Hydrogen in a hard sphere with an electric field and a magnetic field

In atomic units and without spin, H = ½(p + A)² − 1/r + 0.05z, with A = 0.2(−y, x, 0), in the continuum ball r < 6, with ψ = 0 at its wall. Enclose E, the lowest level with L_z = 0. Levels are counted within that sector.

Bounds are rounded outwards (lower ones and floors down, upper ones up). Gaps come from the printed numbers.

Split off U = 0.05z + 0.02(x² + y²), which is at least −0.3 in the ball. The rest, including 0.2L_z, separates, and local energies bound its first levels:
level | orbital | at least | with U = −0.3
1 | 1s | −0.4993 | −0.7993
2 | 2p | −0.0556 | −0.3556
3 | 2s | 0.0127 | −0.2873
4 | 3d | 0.1803 | −0.1197
5 | 4f | 0.4215 | 0.1215

Try f = (6 − r)Y(0, 0), where Y(ℓ, m) are normalized spherical harmonics with Condon–Shortley signs.
  zY(0, 0) = r[(√3/3)Y(1, 0)], and ⟨r⟩ = 3.
  (x² + y²)Y(0, 0) = r²[(2/3)Y(0, 0) − (2√5/15)Y(2, 0)], and ⟨r²⟩ = 72/7.
With ⟨½p²⟩ = 5/36 and ⟨1/r⟩ = 5/12, E ≤ 5/36 − 5/12 + 24/175 ≤ −0.1406, and the variance is 0.1437. Temple's bound E ≥ ⟨H⟩ − variance/(ρ − ⟨H⟩) needs a floor ρ under level 2 but above ⟨H⟩, and −0.3556 is too low.

To raise it, replace U by sU − 0.3(1 − s), so that every level rises with s. A floor ρ for one level then stays valid at larger s. There, each negative root of (H − ρ)v = μ(H − ρ)²v in a basis gives a floor ρ + 1/μ for one of the levels below (Lehmann). With 105 polynomials, and each s chosen beforehand from their Ritz values:
s | floor used | new floors, from level 1 | seconds, given the matrices
0.5 | 0.1215 for level 5 | −0.6323, −0.1888, −0.0491, 0.0948 | 0.004
0.75 | 0.0948 for level 4 | −0.5502, −0.1176, 0.0681 | 0.003
1 | 0.0681 for level 3 | −0.4689, −0.0513 | 0.003
With ρ = −0.0513 as the floor for level 2, the single function f gives about −0.14063 − 0.1437/0.08933, so E ≥ −1.8. Four orthogonal functions, each normalized, do better:
function | row of H | row of H² | coefficient
(6 − r)Y(0, 0) | −0.1406, 0.3112, 0.0926, 0 | 0.1635, −0.0417, 0.0087, 0.0387 | 10
(6 − r)(r − 3)Y(0, 0) | 0.3112, 0.1600, 0.0612, 0.0791 | −0.0417, 0.4761, 0.0626, 0.1052 | −3
r(6 − r)Y(1, 0) | 0.0926, 0.0612, 0.1200, 0.2279 | 0.0087, 0.0626, 0.1108, 0.2747 | −5
r(6 − r)(r − 15/4)Y(1, 0) | 0, 0.0791, 0.2279, 0.6472 | 0.0387, 0.1052, 0.2747, 1.0326 | 1
That mixture has ⟨H⟩ ≈ −37.8224/135 ≈ −0.2802, ⟨H²⟩ ≈ 25.3433/135 ≈ 0.1877 and variance 0.109, so −0.76 ≤ E ≤ −0.28.

Lehmann's lower bound is Temple's for the best mixture. Here it and Ritz's upper bound use polynomials in r, x, y and z that vanish at the wall, and Δ ≈ 0.418 is the distance to level 2.
degree | functions | Lehmann from −0.3556 | Lehmann from −0.0513 | Ritz | gap/Δ | seconds, given the matrices
1 | 1 | no bound | −1.8 | −0.1 | 4.1 | 0.002
2 | 3 | no bound | −0.80 | −0.34 | 1.1 | 0.002
3 | 6 | −1.8 | −0.67 | −0.43 | 0.57 | 0.002
4 | 10 | −0.78 | −0.542 | −0.464 | 0.19 | 0.002
5 | 15 | −0.503 | −0.4772 | −0.4684 | 0.021 | 0.003
7 | 28 | −0.46905 | −0.468921 | −0.468874 | 1.1e-4 | 0.003
9 | 45 | −0.46887627 | −0.46887587 | −0.46887572 | 3.6e-7 | 0.004

The best function has ⟨z⟩ ≈ −0.182 (f has 0) and ⟨x² + y²⟩ ≈ 1.63 (f has 6.86), and its largest weights are 0.9894 on Y(0, 0), 0.0091 on Y(1, 0), 0.0014 on Y(2, 0), 6.3e-5 on Y(3, 0) and 6.5e-6 on Y(4, 0) (uncertified).

Scaling the applied fields:
factor | steps in s | level 2's floor before | after | lower | upper
0.1 | 0 | −0.0856 | −0.0856 | −0.498944 | −0.498943
0.3 | 1 | −0.1456 | −0.0865 | −0.496300 | −0.496299
0.7 | 2 | −0.2656 | −0.0568 | −0.483713 | −0.483712
1 | 3 | −0.3556 | −0.0513 | −0.468876 | −0.468875
1.3 | 3 | −0.4456 | −0.0436 | −0.450379 | −0.450378